Relaxation rate of a birth–death process with saturable gain

A count n = 0, 1, 2, … rises by one at rate b(n) = 0.1n(n − 1) + 16(n + 1)/(n + 3) (pairwise autocatalysis + saturable gain) and falls by one at rate d(n) = 0.2n(n + 5) + 2 min(n, 5) (recombination with an excess partner + service). Bound the generator's gap Δ, with no cut-off on n.

Bounds are rounded outwards (lower ones down, upper ones up), and the constant B in Hardy's inequality is rounded up. Percentages come from the printed bounds.

For any observable f, the differences f(n+1) − f(n) decay under a tridiagonal matrix whose row n is −d(n), a(n) = b(n) + d(n+1), −b(n+1). Constants drop out, so its lowest level is Δ. A positive trial vector with successive ratios v(n) gives Chen's Barta-type bound Δ ≥ inf κ(n), κ = a(n) − d(n)/v(n−1) − b(n+1)v(n).
With v = 1, κ = (n³ + 13n² + 54n − 88)/[5(n + 3)(n + 4)] for n ≥ 5, and runs 8/15, 1.8, 38/15, 3.04, 24/7, 79/45, …. Its least value is at n = 0, so Δ ≥ 8/15.

From π(n+1)/π(n) = b(n)/d(n+1), the equilibrium π runs 0.103, 0.172, 0.203, 0.184, 0.136, 0.086, 0.052, 0.030, 0.017, 0.0088, 0.0045, 0.0022, …, with median 3. Hardy's inequality gives Δ ≥ 1/(4B), where B is the largest product of a tail's probability and the resistance Σ1/(πb) between it and the median. From the unrounded π, the largest on each side are 0.275 × 1.23 for n ≤ 1 and 0.116 × 1.89 for n ≥ 6. So Δ ≥ 1/(4 × 0.339) ≥ 0.737.

To force κ ≥ x, take p(n) = b(n+1)v(n) from the pivots p(n) = a(n) − x − b(n)d(n)/p(n−1):
n | b | d | a | p at x = 2.36, rounded down | at 2.38, up
0 | 16/3 | 0 | 128/15 | 6.173 | 6.154
1 | 8 | 3.2 | 14.8 | 8.292 | 8.261
2 | 9.8 | 6.8 | 20.6 | 10.2 | 10.16
3 | 169/15 | 10.8 | 397/15 | 12.17 | 12.12
4 | 442/35 | 15.2 | 1142/35 | 14.49 | 14.42
5 | 14 | 20 | 37.2 | 15.51 | 15.41
6 | 139/9 | 23.2 | 1901/45 | 16.78 | 16.62
7 | 17 | 26.8 | 47.8 | 18.28 | 18.01
8 | 1028/55 | 30.8 | 2964/55 | 20.03 | 19.55
9 | 308/15 | 35.2 | 908/15 | 22.08 | 21.19
10 | 293/13 | 40 | 4403/65 | 24.54 | 22.82
11 | 173/7 | 45.2 | 2643/35 | 27.63 | 24.19
12 | 406/15 | 50.8 | 1258/15 | – | 24.65
13 | 29.6 | 56.8 | 92.8 | – | 22.22
14 | 2747/85 | 63.2 | 8697/85 | – | 8.018
15 | 317/9 | 70 | 5059/45 | – | −197.4
As p(11) ≥ b(12), continue with v = 1. Then κ(12 + j) − 2.36 ≥ (5j³ + 186j² + 2161j + 6640)/[25(j + 15)(j + 16)] ≥ 0, so Δ ≥ 2.36. The pivot −197.4 shows that a finite block has a level at or below 2.38, so Δ ≤ 2.38.

The same two tests, with x optimized:
pivots kept | tail v | Δ ≥ | Δ ≤ | width over the best upper bound | seconds
3 | 51/50 | 1.82 | 4.44 | 111% | 0.07
7 | 51/50 | 2.324 | 2.78 | 19% | 0.09
10 | 1 | 2.358 | 2.470 | 4.7% | 0.07
13 | 1 | 2.3678 | 2.389 | 0.89% | 0.08
16 | 1 | 2.36978 | 2.3726 | 0.12% | 0.08
20 | 1 | 2.37004 | 2.37020 | 0.0068% | 0.08
23 | 1 | 2.37005 | 2.37008 | 0.0013% | 0.08

So 2.37005 ≤ Δ ≤ 2.37008, a width of 0.0013% of the upper bound. Hardy reaches 31% of that bound, and v = 1 reaches 23%. The test function n has ⟨b⟩/Var n ≈ 10.93/4.539, about 1.02 times that bound (uncertified).